Heat-bath dynamics of the 5-state Potts chain

Each site of an infinite chain has one of the colours a, b, c, d, e. A configuration's weight has a factor 6 for each pair of equal neighbours and 1/2 for each a. At rate 1 each site is redrawn given all the others. Bound the generator's gap Δ in equilibrium.

All bounds are rounded outwards (lower ones down, upper ones up). The percentage width comes from the printed bounds, as does the factor after “at least”, which is rounded down.

Minus the generator is H = Σhᵢ, with projectors hᵢ = 1 − (conditional average over site i). In each context, with a dot for that site, the odds of a:b:c:d:e are
18:1:1:1:1 in a·a
3:6:1:1:1 in a·b b·a
3:1:6:1:1 in a·c c·a
3:1:1:6:1 in a·d d·a
3:1:1:1:6 in a·e e·a
1:72:2:2:2 in b·b
1:12:12:2:2 in b·c c·b
1:12:2:12:2 in b·d d·b
1:12:2:2:12 in b·e e·b
1:2:72:2:2 in c·c
1:2:12:12:2 in c·d d·c
1:2:12:2:12 in c·e e·c
1:2:2:72:2 in d·d
1:2:2:12:12 in d·e e·d
1:2:2:2:72 in e·e

Path coupling gives Δ ≥ κ if a one-site difference between two copies always heals faster, by κ, than it spreads. The difference heals at rate 1, and spreads at the total variation by which it shifts a neighbour's law. When the site beyond is a, b, c, d, e, that is:
difference | either side | worst total
a/b | 25/44, 65/158, 115/348, 115/348, 115/348 | 25/22
a/c | 25/44, 115/348, 65/158, 115/348, 115/348 | 25/22
a/d | 25/44, 115/348, 115/348, 65/158, 115/348 | 25/22
a/e | 25/44, 115/348, 115/348, 115/348, 65/158 | 25/22
b/c | 5/12, 1140/2291, 1140/2291, 10/29, 10/29 | 2280/2291
b/d | 5/12, 1140/2291, 10/29, 1140/2291, 10/29 | 2280/2291
b/e | 5/12, 1140/2291, 10/29, 10/29, 1140/2291 | 2280/2291
c/d | 5/12, 10/29, 1140/2291, 1140/2291, 10/29 | 2280/2291
c/e | 5/12, 10/29, 1140/2291, 10/29, 1140/2291 | 2280/2291
d/e | 5/12, 10/29, 10/29, 1140/2291, 1140/2291 | 2280/2291
So κ = 1 − 25/22 = −3/22, which fails.

H² is H plus anticommutators, and only nearby ones can be negative. They obey {hᵢ,hⱼ} ≥ −c(hᵢ + hⱼ), with c the largest canonical correlation below 1 between the two sites, given the rest. The leading cases, one for each nonzero value:
context | joint weights | c²
a··a | [[54,3,3,3,3], [3,6,1,1,1], [3,1,6,1,1], [3,1,1,6,1], [3,1,1,1,6]] | (144x − 25)³(1936x − 625) = 0, x = 625/1936
a··b | [[18,36,6,6,6], [1,72,2,2,2], [1,12,12,2,2], [1,12,2,12,2], [1,12,2,2,12]] | 0.204
b··b | [[3,6,1,1,1], [6,432,12,12,12], [1,12,12,2,2], [1,12,2,12,2], [1,12,2,2,12]] | 0.241
b··c | [[3,1,6,1,1], [6,72,72,12,12], [1,2,72,2,2], [1,2,12,12,2], [1,2,12,2,12]] | 0.191
So c ≤ 25/44: H² ≥ (1 − 2c)H has coefficient −3/22 and fails.

The transfer matrix on a, b, c, d, e is [[6,2,2,2,2], [1,12,2,2,2], [1,2,12,2,2], [1,2,2,12,2], [1,2,2,2,12]]/2. From (x − 5)³(x² − 12x + 25) = 0 its top eigenvalue is 6 + √11, with left vector (1, 3.158, 3.158, 3.158, 3.158) and right (1, 1.579, 1.579, 1.579, 1.579). Unrounded, these give P(a) = 0.048, P(b) = 0.238, P(c) = 0.238, P(d) = 0.238, P(e) = 0.238.

Upper bounds. A test function Σₓe^(ikx)uₓ gives Δ ≤ f/S, its Dirichlet form over its variance, per site. Below, [w] is 1 where the string w occurs and 0 elsewhere. S is the Fourier sum of the covariances at all distances, and both come from unrounded values. The best few distinct bounds from each length of string, with k the best multiple of π/2 or π/3 for each u:
u | mean | covariance at distance 0, 1, … | k | S | f | Δ ≤
[a] | 0.0477 | 0.0455, 0.0131, 0.00377 | 0 | 0.08223 | 0.03784 | 0.461
[b] | 0.238 | 0.181, 0.0966, 0.0517 | 0 | 0.597 | 0.100 | 0.168
[a] − [b] | −0.190 | 0.250, 0.116, 0.0573 | 0 | 0.721 | 0.157 | 0.218
[b] − [c] | 0 | 0.476, 0.256, 0.137 | 0 | 1.58 | 0.261 | 0.166
[aa] | 0.0154 | 0.0151, 0.00471, 0.00136 | 0 | 0.02837 | 0.01923 | 0.678
[bb] | 0.153 | 0.130, 0.0752, 0.0401 | 0 | 0.453 | 0.0981 | 0.217
Optimizing u on 2, 3, 4 sites (20, 100, 500 parameters, 1 s) gives Δ ≤ 0.164, 0.162, 0.161 at k = 0.

Lower bounds. Let εₘ be the least nonzero level of m consecutive terms with the worst fixed boundary. Terms more than 1 apart commute, so their products are ≥ 0, and ‖h‖ ≤ 1. Squaring the block and adding its translates, as Knabe did, then gives Δ ≥ (mεₘ − 1)/(m − 1), which no length below makes positive. Gosset and Mozgunov's weights j(m + 1 − j) on the terms give (25/18)(ε₃ − 3/10) at m = 3. A semidefinite program also finds a γ for which H² − γH splits into positive m-term pieces and positive distant products, so Δ ≥ γ.
m | largest matrix | εₘ ≥ | that boundary | Gosset–Mozgunov | unknowns in the program | γ | seconds
2 | 25 | 19/44 | a…a | none | 250 | 0.0911 | 0.2
3 | 125 | 0.3238 | a…a | 0.0330 | 7500 | 0.122 | 74

So 0.122 ≤ Δ ≤ 0.161, a width of 24% of the upper bound. The level ε₃ exceeds Δ by a factor of at least 2.0.